The electron repulsion of H₂CAlH from density matrices under an energy cap

H₂CAlH is planar (yz), with C–Al–H′ in that order along the twofold axis z. It has C–H = 1.10 Å, C–Al = 1.79 Å, Al–H′ = 1.57 Å and ∠HCAl = 123°. Ĥ is the Coulomb Hamiltonian of 8 electrons (14 more are frozen) in 8 orbitals: 6a₁² 2b₂² 7a₁² 2b₁² of Hartree–Fock (RHF) in cc-pVDZ, and the lowest 4 of the 6 virtual combinations closest to the STO-3G space. Its rounded integrals define a finite-basis problem, not the continuum one. Energies are in mEh, with totals counted from E(RHF) = −281.426 Eh. The Fock levels are 6a₁ −547, 2b₂ −524 (51% on C), 7a₁ −441 (43% on C), 2b₁ −263 (70% on C), 3b₂ 188 (96% on Al), 3b₁ 256 (69% on Al), 8a₁ 265 (53% on Al) and 9a₁ 663 (45% on H). Percentages are uncertified weights of orbitals on sets of like atoms and, below, of vectors in excitations i → a of the RHF determinant (only the largest are listed).

ψ is the lowest of 492 ¹A₁ states (in C₂v), and A is the electron repulsion, Σ1/r_ij over pairs of the 8 active electrons (in Eh). Operators are projected on these states. Enclose ⟨A⟩ in ψ by semidefinite programs over the 352 elements of the one- and two-electron density matrices, given the electron number N, the spin S and an upper bound U on the energy. Bounds are rounded outwards. Widths are taken from the printed bounds; other table entries, intermediate steps and diagnostics use unrounded values.

On the ¹A₁ states, verified factorizations give A₋ = 7.47 ≤ A ≤ A₊ = 12.51. Every state has ⟨O†O⟩ ≥ 0 for O ~ aa (D), a†a† (Q) and a†a (G), and ⟨O†O + OO†⟩ ≥ 0 for aaa (T1) and a†aa (T2). For O ~ a†a that keep its spin and spatial symmetry, the eigenstate ψ also obeys 8 Brillouin equations ⟨[Ĥ, O]⟩ = 0 (B) and, being the lowest, stability, ⟨[O†, [Ĥ, O]]⟩ ≥ 0 (St). So ⟨A⟩ lies between the extremes of A over all density matrices that pass these tests and have ⟨Ĥ⟩ ≤ U; no gap is needed. With U = −40.22, from full CI, verified dual solutions give these intervals, whose widths are in units of 0.101, the distance from RHF's 8.615 to the uncertified true 8.514:
conditions | largest block | seconds | energy ≥ | ⟨A⟩ | width
D and occupations ≤ 2 | 16 | 0.39 | −2140 | [4.95, 9.26] | 43
DQ | 16 | 0.45 | −477 | [6.00, 8.85] | 28
DQG | 24 | 1.0 | −52 | [8.33, 8.66] | 3.3
DQG + B | 24 | 0.99 | −52 | [8.42, 8.56] | 1.4
DQG + T1 + T2 | 160 | 27 | −40.44 | [8.490, 8.536] | 0.46
DQG + T1 + T2 + B | 160 | 24 | −40.44 | [8.505, 8.521] | 0.16

B removes 58% of the DQG width. It cannot raise the energy bound, since the relaxed set is closed under orbital rotations. T1 and T2 take the distance from that bound to U from 11.78 to 0.22, for which a square-root law predicts a width of 0.33×√(0.22/11.78) ≈ 0.045; it is 0.046. Keeping occupations between 0 and 2, DQG + B gives [8.40, 8.56] without D, [8.40, 8.56] without Q and [6.00, 8.58] without G.

On states of this N and S, with the squares O†O sorted by O's spin, the DQG certificates read, with rounded multipliers, A − 8.33 ⪰ 0.00646(U − Ĥ) + squares, whose mean in ψ includes 63% from singlet G, 15% from triplet G and 10% from singlet Q; and 8.66 − A ⪰ 0.00774(U − Ĥ) + squares, whose mean in ψ includes 64% from singlet G, 20% from triplet G and 7.3% from singlet D. DQG's extreme one-electron density matrices (uncertified) differ most in:
element | at the minimum | in ψ | at the maximum
2b₁–3b₁ | 0.150 | 0.031 | −0.129
7a₁–8a₁ | 0.093 | 0.008 | −0.064
7a₁–9a₁ | 0.060 | 0.008 | −0.028
2b₁ | 1.912 | 1.951 | 1.954
The minimum has |⟨[Ĥ, O]⟩| = 160 for the rotation of 2b₁ into 3b₁, and a violated doublet T2 condition, led by a†(6a₁) a(7a₁) a(8a₁). The maximum has |⟨[Ĥ, O]⟩| = 160 for the rotation of 2b₁ into 3b₁, and a violated doublet T2 condition, led by a†(7a₁) a(6a₁) a(8a₁).

Looser caps give these intervals, beside the extremes over genuine states under the same cap:
cap U | all ¹A₁ states (uncertified) | DQG | DQG + B | DQG + B + St
none | – | [7.45, 12.51] | [7.72, 12.28] | [7.74, 9.72]
0 (RHF) | [8.24, 8.84] | [8.18, 8.87] | [8.35, 8.64] | [8.35, 8.63]
−38.4 (CISD) | [8.45, 8.58] | [8.32, 8.67] | [8.42, 8.56] | [8.42, 8.56]
−40.22 (full CI) | [8.5092, 8.5185] | [8.33, 8.66] | [8.42, 8.56] | [8.42, 8.56]

Under the RHF cap, DQG + B gives a narrower interval than perfect knowledge of which density matrices belong to states would. With no cap, B and St leave 39% of DQG's interval, and B alone 90%. The RHF value, 8.6149, is first excluded by DQG + B, and DQG + T1 + T2 + B proves that correlation in this space lowers ⟨A⟩ by 0.093 to 0.110 Eh.